A dilute three-dimensional Bose gas with four repulsive steps

Spinless bosons fill space, with ħ = mass = 1 and a pair potential v(r) that is 25 up to r = 0.4, 4 up to r = 0.6, 2.25 up to r = 0.8, 0.25 up to r = 1 and 0 beyond. We bound the ground-state energy per particle, e, in the thermodynamic limit, at the densities n = 0.00002, n = 5×10⁻⁸, n = 10⁻¹⁰ and n = 10⁻²⁰.

Bounds on e are rounded outwards (lower ones down, upper ones up), and the gaps between them come from the printed numbers. Each k² is rounded down.

Solve ∇²f = vf outwards, with sinh(κr)/r and cosh(κr)/r, κ = √v: κ = 5 gives f′/f = 2.687 at r = 0.4, κ = 2 gives f′/f = 1.329 at r = 0.6, κ = 1.5 gives f′/f = 0.9199 at r = 0.8 and κ = 0.5 gives f′/f = 0.549531 at r = 1. Matching 1 − a/r gives the scattering length a = 0.549531/1.549531 = 0.354643. Energies marked * are in units of the dilute limit, 2πna. The mean field would give e* ≤ 2.816.

Dyson's lemma. If −∇²f + vf = k²f has f > 0 and f′ ≥ 0 up to R, then integrating along rays in the other particles' Voronoi cells gives H ≥ k²X/2, where X counts the particles with a neighbour within R. The others form a packing, so their share is at most √2/(nR³) (Hales), and e ≥ k²(1 − share)/2.

From above, take such an f with f′(b) just above 0, scaled to 1 from b on. Its product over pairs has e = (n/2)∫g(v − ½∇²ln f) (Jackson–Feenberg). The bracket is nonnegative, and as f ≤ 1 the pair distribution obeys g ≤ f²/(1 − h)², with h = n∫(1 − f²). So e ≤ e₂/(1 − h)², where e₂ = (n/2)∫(f′² + vf²).

Quantity | n = 0.00002 | n = 5×10⁻⁸ | n = 10⁻¹⁰ | n = 10⁻²⁰
na³ | 8.92×10⁻⁷ | 2.23×10⁻⁹ | 4.46×10⁻¹² | 4.46×10⁻²²
R | 51 | 370 | 3200 | 7×10⁶
k² | 0.00000812 | 2.1×10⁻⁸ | 3.24×10⁻¹¹ | 3.1×10⁻²¹
packed share | 0.533 | 0.558 | 0.4316 | 0.4123
e* ≥ | 0.0425 | 0.0416 | 0.0413 | 0.0408
b | 20 | 150 | 1000 | 2×10⁶
h | 0.00721 | 0.00101 | 0.0000894 | 3.58×10⁻⁸
e₂* | 1.0217 | 1.0028 | 1.00043 | 1.0000
e* ≤ | 1.0366 | 1.0049 | 1.0007 | 1.0001

Cells (Lieb–Yngvason). In Neumann cells of side ℓ, keep a share η of the kinetic energy, with gap Δ = ηπ²/(2ℓ²), and turn the rest into UX, with U = (1 − η)k²/2. In the constant state |0⟩ of p particles, let q be the chance that a pair is within R, and q₀ ≤ 1 its value without walls. Then ⟨X⟩ ≥ x = p(q/q₀)(1 − (1 − q₀)^(p−1)), and counting pairs gives ⟨X²⟩/⟨X⟩ ≤ w = min(p, p(p − 1)q[2 + (p − 2)(4q₀ + (p − 3)q)]/x). Since X ≥ X|0⟩⟨0|X/⟨X⟩, the cell's energy Eₚ is at least the smaller root of E² − (Δ + Uw)E + ΔUx, and E₁ = 0. If Eₚ ≥ μp − c up to a p at which Eₚ ≥ μp, superadditivity extends that to all p, and e ≥ μ − c/(nℓ³). The tables show a few p, and their x, w and Eₚ* use unrounded inputs.

n = 0.00002: ℓ = 53, R = 17, k² = 0.000224 and η = 0.32 give Δ* = 12.6, U* = 1.71 and q = 0.09360. Take μ* = 0.4218.
p | 2 | 6 | 10
x | 0.1872 | 2.132 | 4.996
w | 2.000 | 6.000 | 10.00
Eₚ* | 0.2558 | 2.226 | 4.228
Eₚ* − μ*p | −0.5878 | −0.3048 | 0.01
The worst of all p ≤ 10 is p = 2, so e* ≥ 0.4218 − 0.5878/2.97754, which certifies 0.224.

n = 5×10⁻⁸: ℓ = 490, R = 93, k² = 0.00000133 and η = 0.24 give Δ* = 44.3, U* = 4.54 and q = 0.02291. Take μ* = 0.7557.
p | 2 | 3 | 6 | 11 | 16
x | 0.04582 | 0.1355 | 0.6490 | 2.219 | 4.522
w | 2.000 | 2.145 | 2.894 | 5.316 | 9.452
Eₚ* | 0.1731 | 0.5087 | 2.369 | 7.294 | 12.10
Eₚ* − μ*p | −1.3383 | −1.7584 | −2.1652 | −1.0187 | 0.0088
The worst of all p ≤ 16 is p = 6, so e* ≥ 0.7557 − 2.1652/5.88245, which certifies 0.387.

n = 10⁻¹⁰: ℓ = 5100, R = 660, k² = 3.7×10⁻⁹ and η = 0.14 give Δ* = 119, U* = 7.14 and q = 0.007814. Take μ* = 1.122.
p | 2 | 6 | 13 | 26 | 38
x | 0.01563 | 0.2302 | 1.160 | 4.562 | 9.367
w | 2.000 | 2.280 | 3.425 | 7.998 | 15.43
Eₚ* | 0.09972 | 1.462 | 7.237 | 25.80 | 42.72
Eₚ* − μ*p | −2.14428 | −5.27 | −7.349 | −3.372 | 0.084
The worst of all p ≤ 38 is p = 13, so e* ≥ 1.122 − 7.349/13.2651, which certifies 0.567.

n = 10⁻²⁰: ℓ = 2.8×10⁷, R = 750000, k² = 2.52×10⁻¹⁸ and η = 0.021 give Δ* = 5930, U* = 55.4 and q = 0.00007810. Take μ* = 1.8220.
p | 2 | 109 | 219 | 555 | 890
x | 0.0001562 | 0.9154 | 3.696 | 23.49 | 59.63
w | 2.000 | 2.933 | 5.781 | 26.60 | 66.11
Eₚ* | 0.0084882 | 49.731 | 200.57 | 1253.9 | 2947.4
Eₚ* − μ*p | −3.6355118 | −148.867 | −198.448 | 242.69 | 1325.82
The worst of all p ≤ 890 is p = 219, so e* ≥ 1.8220 − 198.448/219.52, which certifies 0.917.

Result | n = 0.00002 | n = 5×10⁻⁸ | n = 10⁻¹⁰ | n = 10⁻²⁰
e* ≥, cells reoptimized for Temple's Ux(Δ − Uw)/(Δ − Ux) | 0.190 | 0.344 | 0.554 | 0.917
best gap/upper bound | 78% | 61% | 43% | 8.3%